Rydberg blockade on a 27-site patch of the honeycomb lattice, at detuning Δ = 0.5

27 atoms sit on a triangular grid of spacing 1 (dots are empty):
   .   1   .   2   3
 .   .   4   5   .   6
   7   8   .   9   .
10   .  11  12   .   .
  13  14   .  15   .
16   .  17  18   .   .
  19  20   .  21   .
 .   .  22  23   .  24
   .  25   .  26  27
A radius of 1.9 blockades 80 pairs. No such pair may be doubly excited. In units of half the Rabi frequency, H = −Σ σˣᵢ − Δk on the allowed configurations, where k counts excited atoms and Δ = 0.5. Bound the lowest energy E₀.

Bounds, including those on Hψ/ψ, ⟨k⟩ and the cliques' levels, are rounded outwards (lower ones down, upper ones up). Widths come from the printed bounds.

Keeping the blockade only inside the cliques {1}, {2,3,6}, {4,7,8,11}, {5,9,12}, {10,13,14,16}, {15,17,18,21}, {19}, {20,22,23,25}, {24,26,27} enlarges the space, which can only lower the energy. Each clique is then a superatom whose drive grows as √size, with lowest level −(0.5 + √(0.25 + 4×4))/2 > −2.266, −(0.5 + √(0.25 + 4×3))/2 = −2 and −(0.5 + √(0.25 + 4×1))/2 > −1.281, so E₀ ≥ −4×2.266 − 3×2 − 2×1.281 = −17.626.

Off-diagonal elements are ≤ 0, so E₀ ≥ min Hψ/ψ for any ψ > 0 (Barta). The N(k) configurations with k excitations leave at most F(k) atoms free to be excited. Take ψ = 0.67ᵏ. Then Hψ/ψ (last column) is lowest for an excited set that leaves the most free:
k | N | such a set | its free atoms | F | −k/0.67 − 0.5k − 0.67F ≥
0 | 1 | {} | {1…27} | 27 | −18.09
1 | 27 | {1} | {2,3,6,7,9…27} | 23 | −17.41
2 | 271 | {1,3} | {7,9…27} | 20 | −17.39
3 | 1300 | {1,3,7} | {9,12,14…27} | 16 | −16.7
4 | 3216 | {1,3,7,9} | {14,16…27} | 13 | −16.69
5 | 4158 | {1,3,7,9,16} | {17,18,21…27} | 9 | −16
6 | 2698 | {1,3,7,9,14,19} | {21,23…27} | 6 | −15.98
7 | 779 | {1,3,7,9,14,19,25} | {21,24,26,27} | 4 | −16.63
8 | 87 | {1,3,7,9,14,19,21,25} | {27} | 1 | −16.62
9 | 1 | {1,3,7,9,14,19,21,25,27} | {} | 0 | −17.94
So this ψ gives E₀ ≥ −18.09. From above, ψ = 0.6ᵏ weights the rows by N×0.36ᵏ ≈ 1, 9.72, 35.1, 60.7, 54.0, 25.1, 5.87, 0.610, 0.0245, 0.000102. The unrounded weights give ⟨k⟩ ≥ 3.348, so E₀ ≤ −(0.5 + 2/0.6)⟨k⟩ ≤ −12.83.

Now let ψ be any function of k. Barta gives E₀ ≥ −16.42 if every ratio r(k) = ψ(k+1)/ψ(k) has F(k)r(k) ≤ 16.42 − 0.5k − k/r(k−1). Rounding each down:
  r(0) = 16.42/27 → 0.6081
  r(1) = (16.42 − 0.5 − 1/0.6081)/23 → 0.6206
  r(2) = (16.42 − 1 − 2/0.6206)/20 → 0.6098
  r(3) = (16.42 − 1.5 − 3/0.6098)/16 → 0.625
  r(4) = (16.42 − 2 − 4/0.625)/13 → 0.6169
  r(5) = (16.42 − 2.5 − 5/0.6169)/9 → 0.6461
  r(6) = (16.42 − 3 − 6/0.6461)/6 → 0.6889
  r(7) = (16.42 − 3.5 − 7/0.6889)/4 → 0.6897
  r(8) = (16.42 − 4 − 8/0.6897)/1 → 0.8207
and finally 16.42 − 4.5 − 9/0.8207 ≈ 0.95 ≥ 0. This is a tridiagonal eigenproblem with squared off-diagonals (k+1)F(k) = 27, 46, 60, 64, 65, 54, 42, 32, 9. Rayleigh's upper bound replaces F(k) by its mean (k+1)N(k+1)/N(k), giving 27, 2²×271/27 ≈ 40.1, 3²×1300/271 ≈ 43.2, 4²×3216/1300 ≈ 39.6, 5²×4158/3216 ≈ 32.3, 6²×2698/4158 ≈ 23.4, 7²×779/2698 ≈ 14.1, 8²×87/779 ≈ 7.15, 9²×1/87 ≈ 0.931.

Or each excited atom brings its own factor:
atoms | neighbours | factor | true occupation ≈
1, 25 | 1: {4,5,8} | 0.81 | 0.45
3, 27 | 3: {2,5,6} | 0.71 | 0.26
6, 24 | 6: {2,3,9} | 0.71 | 0.17
2, 26 | 2: {3,4,5,6,9} | 0.56 | 0.10
7, 19 | 7: {4,8,10,11,13} | 0.87 | 0.28
10, 16 | 10: {7,8,13,14,16} | 0.57 | 0.15
15 | 15: {9,11,12,17,18,21} | 0.39 | 0.11
4, 22 | 4: {1,2,5,7,8,9,11} | 0.39 | 0.04
5, 23 | 5: {1,2,3,4,8,9,12} | 0.61 | 0.04
9, 21 | 9: {2,4,5,6,11,12,15} | 0.7 | 0.12
12, 18 | 12: {5,8,9,11,14,15,18} | 0.65 | 0.13
13 | 13: {7,10,11,14,16,17,19} | 0.5 | 0.03
8, 20 | 8: {1,4,5,7,10,11,12,14} | 0.38 | 0.02
11, 17 | 11: {4,7,8,9,12,13,14,15,17} | 0.52 | 0.06
14 | 14: {8,10,11,12,13,16,17,18,20} | 0.66 | 0.10
Of the 12,538 configurations, none is worse than the first of these three:
  none excited, all free: −2×0.81 − 2×0.56 − 4×0.71 − 3×0.39 − 2×0.61 − 2×0.87 − 2×0.38 − 2×0.7 − 2×0.57 − 2×0.52 − 2×0.65 − 0.5 − 0.66 ≥ −16.510
  {1,3,7,9,16,18,22,24} excited, none free: −4 − 1/0.81 − 2/0.71 − 1/0.87 − 1/0.7 − 1/0.57 − 1/0.65 − 1/0.39 ≥ −16.487
  {1,3,7,9,16,18,22,27} excited, none free: −4 − 1/0.81 − 2/0.71 − 1/0.87 − 1/0.7 − 1/0.57 − 1/0.65 − 1/0.39 ≥ −16.487
So E₀ ≥ −16.510, against −18.09 with one factor.

Barta's and Rayleigh's bounds, each optimized separately, with parameters counted after symmetry and widths relative to the 8.9698 that driving provably gains below −4.5:
  ψ(k), from the two tridiagonal eigenvalues (9 parameters): [−16.4188, −12.8899], 39%
  a factor per excited atom (15 parameters, 0.3 s): [−16.4773, −13.3671], 35%
  × a function of k (23 parameters, 0.6 s): [−15.3537, −13.3834], 22%
  × a factor per free atom (37 parameters, 2 s): [−13.9596, −13.4609], 5.6%
  × pair factors at distance 2 in the blockade graph (92 parameters, 17 s): [−13.7094, −13.4648], 2.7%
  eigenvector (all 12,538 configurations): [−13.4699, −13.4698]

Elsewhere ψ(k) gives [−5.65, −5.14] at Δ = −4, [−14.33, −11.35] at Δ = 0, [−24.59, −19.83] at Δ = 2 and [−180.46, −180.04] at Δ = 20. For large Δ the ends approach −9Δ − 9/Δ and −9Δ − 0.931/Δ.